When does a Dirac level dive? Critical couplings of the well 1/√r

In the continuum in three dimensions (ħ = c = 1, unit mass), the radial Dirac equations are G′ + κG/r = (1 + E − V)F and F′ − κF/r = (1 − E + V)G. Here V = −ζf, with f = 1/√r. For κ = −1, 1 and −2, bound the ζ at which the lowest level reaches the lower continuum, E = −1. Errors are relative to that ζ.

Bounds are rounded outwards (lower ones down, upper ones up). Errors come from the printed numbers.

At E = −1, eliminating F leaves the form ∫[(G′ + κG/r)²/(ζf) + (2 − ζf)G²] dr, which is positive until the level dives. Completing the square with any y(r) gives ζ ≥ inf L, where L = (2 + y′ − 2κy/r)/((1 + y²)f). Setting the form to zero for a trial G, with averages in G², gives ζ ≤ (1 + √(1 + PK))/P, with P = ⟨f⟩ and K = ⟨(G′/G + κ/r)²/f⟩. From a simple start, and with coefficients from convex optimization, each step adds the term that does best and can be rounded and proved in interval arithmetic, with near ties going to the shorter formula. A few of the others, picked by rank, are compared with it, using unrounded and uncertified optima. The tables give L at a few radii, the lower bound's error, and the time to round and prove it. Errors are measured from the middle of a validated node count's interval.

Take κ = −1.
1. With y = 0.6, L = (2 + 1.2/r)/(1.36f) ≥ 2.27, tightest at r ≈ 0.60.
2. Adding 1/(1 + r) removes 93% of the error. That gain would be 99% as large with ln(1 + 10r) and 55% with r e^(−r). With y = 1.07 − 0.84/(1 + r), y′ + 2y/r = 2.14/r − 0.84(2 + r)/(r(1 + r)²) and L ≥ 2.467, tightest at r ≈ 1.1.
3. Adding r/√(1 + r²) removes 71% of the error. That gain would be 79% as large with r e^(−5r) and 15% with r/(0.1 + r). With y = 1.7 − 1.5125/(1 + r) − 0.408r/√(1 + r²), y′ + 2y/r = 3.4/r − 1.5125(2 + r)/(r(1 + r)²) − 0.408(3 + 2r²)/(1 + r²)^(3/2) and L ≥ 2.478, tightest at r ≈ 0.16, 0.70 and 1.8.
4. Adding r/(0.04 + r²) removes 38% of the error. That gain would be 67% as large with r/√(0.01 + r²) and 5.2% with 1/(2 + r). With y = 1.6 − 1.435/(1 + r) − 0.3336r/√(1 + r²) + 0.0074r/(0.04 + r²), y′ + 2y/r = 3.2/r − 1.435(2 + r)/(r(1 + r)²) − 0.3336(3 + 2r²)/(1 + r²)^(3/2) + 0.185(3 + 25r²)/(1 + 25r²)² and L ≥ 2.4797, tightest at r ≈ 0.55 and 1.6.
A node count gives 2.48242 < ζ < 2.48243.
step | L(0.09) | L(0.31) | L(0.71) | L(1.4) | L(3) | error | time
1 | 3.38 | 2.40 | 2.29 | 2.49 | 3.06 | 8.6% | 8 ms
2 | 2.577 | 2.472 | 2.473 | 2.474 | 2.614 | 0.62% | 80 ms
3 | 2.5089 | 2.4838 | 2.4781 | 2.4797 | 2.5001 | 0.18% | 0.2 s
4 | 2.4983 | 2.4800 | 2.4802 | 2.4804 | 2.5113 | 0.11% | 0.2 s
G = r e^(−1.6r) has P = 0.3√5 √π ≈ 1.18900 and K = ⟨1.6²/f⟩ = 3√5 √π/5 ≈ 2.37800, so ζ ≤ 2.4865 (0.16%).

Take κ = 1.
1. With y = −0.6, L = (2 + 1.2/r)/(1.36f) ≥ 2.27, tightest at r ≈ 0.60.
2. Adding r/(0.5 + r) removes 91% of the error. That gain would be 95% as large with 1/(0.2 + r). With y = −2.05 + 2.7r/(0.5 + r), y′ − 2y/r = 4.1/r − 5.4(1 + 4r)/(1 + 2r)² and L ≥ 2.9, tightest at r ≈ 0.35 and 1.4.
3. Adding e^(−10r) removes 66% of the error. That gain would be 84% as large with r/√(0.01 + r²). With y = −2.14 + 2.797r/(0.5 + r) − 1.5e^(−10r), y′ − 2y/r = 4.28/r − 5.594(1 + 4r)/(1 + 2r)² + (3/r + 15)e^(−10r) and L ≥ 2.939, tightest at r ≈ 0.46 and 1.4.
A node count gives 2.95905 < ζ < 2.95906.
step | L(0.08) | L(0.32) | L(0.76) | L(1.5) | L(3) | error | time
1 | 3.54 | 2.39 | 2.29 | 2.52 | 3.06 | 23% | 8 ms
2 | 3.556 | 2.905 | 2.931 | 2.902 | 3.131 | 2.0% | 70 ms
3 | 3.019 | 2.948 | 2.951 | 2.941 | 3.155 | 0.68% | 0.1 s
G = r² e^(−2.1r) has P = 7√105 √π/128 ≈ 0.993248 and K = ⟨(3/r − 2.1)²/f⟩ = 819√105 √π/5120 ≈ 2.90525, so ζ ≤ 2.992 (1.1%). G = r^(3/2) e^(−1.7r) has P = √85 √π/16 ≈ 1.02133 and K = ⟨(2.5/r − 1.7)²/f⟩ = 119√85 √π/640 ≈ 3.03845, so ζ ≤ 2.9625 (0.12%).

Take κ = −2.
1. With y = 0.6, L = (2 + 2.4/r)/(1.36f) ≥ 3.22, tightest at r ≈ 1.2.
2. Adding ln(1 + 2r) removes 98% of the error. That gain would be 98% as large with r/(2 + r). With y = 0.205 + 0.293 ln(1 + 2r), y′ + 4y/r = 0.82/r + 0.586(2 ln(1 + 2r)/r + 1/(1 + 2r)) and L ≥ 3.3666, tightest at r ≈ 0.65 and 1.9.
3. Adding r e^(−2r) removes 75% of the error. That gain would be 73% as large with r/(0.25 + r²). With y = 0.173 + 0.3115 ln(1 + 2r) + 0.0797r e^(−2r), y′ + 4y/r = 0.692/r + 0.623(2 ln(1 + 2r)/r + 1/(1 + 2r)) + 0.0797(5 − 2r)e^(−2r) and L ≥ 3.36856, tightest at r ≈ 0.45 and 1.3.
A node count gives 3.369211 < ζ < 3.369212.
step | L(0.3) | L(0.72) | L(1.3) | L(2.1) | L(4) | error | time
1 | 4.03 | 3.33 | 3.22 | 3.35 | 3.82 | 4.4% | 8 ms
2 | 3.3996 | 3.3670 | 3.3677 | 3.3669 | 3.3874 | 0.078% | 60 ms
3 | 3.37369 | 3.36930 | 3.36857 | 3.36880 | 3.37284 | 0.019% | 0.1 s
G = r² e^(−1.7r) has P = 7√85 √π/128 ≈ 0.893660 and K = ⟨1.7²/f⟩ = 1071√85 √π/5120 ≈ 3.41825, so ζ ≤ 3.3723 (0.092%).

The local and trial bounds alone prove that κ = −1 dives before κ = 1, and prove that κ = 1 dives before κ = −2.